Replacing the long-range repulsion in a C₈H₈ dianion with one triangle by a short-range lower bound

The neutral parent is C₈H₈, with the SMILES [CH2]C(=C)C=C1C=C1[CH2]. Its eight carbons, numbered in that order, have one π orbital each, and the eight bonds are 1–2–3, 4–5–6–7–8, 2–4 and 5–7. The Hamiltonian is H = −t Σ hᵢⱼ + U Σ nᵢ↑nᵢ↓ + Σ Vᵢⱼ(nᵢ − 1)(nⱼ − 1), where hᵢⱼ = Σσ (c†ᵢσ cⱼσ + h.c.) hops along a bond. Here t = 2.4 eV and U = 11.13 eV. The geometry is idealized as flat, with bonds of 1.4 Å, regular rings, radial bonds from the rings and 120° angles in the chains; 1–2–4–5 and 2–4–5–7 are trans. The last sum has each pair of atoms once. At r Å apart, Vᵢⱼ is the Mataga–Nishimoto form U/(1 + Ur/14.4) rounded to 0.01 eV, which at the shortest distances gives 5.35 eV at 1.40 Å, 3.87 eV at 2.425 Å and 3.60 eV at 2.705 Å.

E₀ is the lowest energy of this finite Pariser–Parr–Pople model with 10 π electrons. How much of the repulsion can a short-range model keep, while staying below it as an operator?

Bounds are rounded outwards (lower ones down, upper ones up), and the uniform repulsion W is rounded down. Errors come from the printed numbers.

Up to one-body terms the repulsion is ½Σᵢⱼ Vᵢⱼnᵢnⱼ, with Vᵢᵢ = U. Its rows are:
atom 1: 11.13, 5.35, 3.87, 3.87, 2.88, 2.39, 2.26, 1.91
atom 2: 5.35, 11.13, 5.35, 5.35, 3.87, 3.10, 2.81, 2.26
atom 3: 3.87, 5.35, 11.13, 3.87, 3.52, 3.25, 2.68, 2.13
atom 4: 3.87, 5.35, 3.87, 11.13, 5.35, 3.60, 3.60, 2.81
atom 5: 2.88, 3.87, 3.52, 5.35, 11.13, 5.35, 5.35, 3.60
atom 6: 2.39, 3.10, 3.25, 3.60, 5.35, 11.13, 5.35, 3.60
atom 7: 2.26, 2.81, 2.68, 3.60, 5.35, 5.35, 11.13, 5.35
atom 8: 1.91, 2.26, 2.13, 2.81, 3.60, 3.60, 5.35, 11.13

Put xᵢ = nᵢ − ρᵢ, with ρ = (1.51, 1.06, 1.45, 1.22, 1.05, 1.27, 1.02, 1.42) rounded from the density of H's numerical ground state, so that Σxᵢ = 0; all eigenvalues below are on such neutral vectors. If V − W is positive semidefinite on them, dropping ½x·(V − W)x can only lower the energy. This is Onsager's argument, and it leaves the repulsion W and a one-body potential. The simpler model's ground state, tried in the full H, also gives an upper bound. A uniform on-site W can be as large as V's least eigenvalue, 4.717 eV, whose charge pattern is (0.13, −0.52, 0.21, 0.50, −0.52, 0.05, 0.34, −0.19). With W = 4.71 eV, the dropped term's mean in H's numerical ground state is spread over V's eigenvectors as follows.

eigenvalue v | ⟨x²⟩ along it | ½(v − 4.71)⟨x²⟩
4.717 | 0.6107 | 0.002
5.083 | 0.5552 | 0.104
5.325 | 0.5084 | 0.156
6.890 | 0.3670 | 0.400
7.452 | 0.3127 | 0.429
8.448 | 0.2380 | 0.445
13.825 | 0.0721 | 0.329

A small semidefinite program then chooses, for each of two ranges, a W that is positive semidefinite on neutral vectors and makes that mean nearly least, and V − W ⪰ 0 is checked exactly after rounding. The table has each entry where some W isn't 0.

atom or pair | V | W on-site | W up to one bond
1 | 11.13 | 7.32 | 6.60
2 | 11.13 | 3.59 | 5.64
3 | 11.13 | 6.68 | 6.98
4 | 11.13 | 5.20 | 6.60
5 | 11.13 | 4.48 | 5.91
6 | 11.13 | 5.90 | 6.32
7 | 11.13 | 3.96 | 6.42
8 | 11.13 | 6.48 | 8.23
1–2 | 5.35 | 0 | 0.60
2–3 | 5.35 | 0 | 0.78
2–4 | 5.35 | 0 | 0.69
4–5 | 5.35 | 0 | 0.96
5–6 | 5.35 | 0 | 0.67
5–7 | 5.35 | 0 | 0.69
6–7 | 5.35 | 0 | 0.83
7–8 | 5.35 | 0 | 1.63

Each interacting model's energy is certified by Cholesky factorization in every spin sector, in about 1.2 s. The best determinant found, which breaks spin symmetry with |n↑ − n↓| up to 0.47, gives 9.880 eV, which is 1.534 eV above the last row's upper bound. Errors are measured from that bound, as shares of this correlation energy.

W | largest eigenvalue of V − W | dropped term's mean in H's state | Σ⟨nᵢ↑nᵢ↓⟩ in the simpler model | E₀ ≥ | E₀ ≤ | lower bound's error
none (Hartree) | 13.83 | 8.138 | 3.18 | −1.152 | 10.331 | 619%
uniform on-site | 9.12 | 1.865 | 2.79 | 6.362 | 8.486 | 129%
on-site | 8.58 | 1.123 | 2.77 | 7.149 | 8.433 | 78%
up to one bond | 5.78 | 0.475 | 2.74 | 7.849 | 8.371 | 32%
all of V | 0.00 | 0.000 | 2.72 | 8.345 | 8.346 | –

Cutting V off in the fluctuations x, while keeping the one-body potential, isn't safe. Taking U alone or U and the bonds' Vᵢⱼ as W leaves least eigenvalues of −6.41 and −8.27 eV in V − W, and gives energies of about 14.229 and 8.590 eV, both above E₀.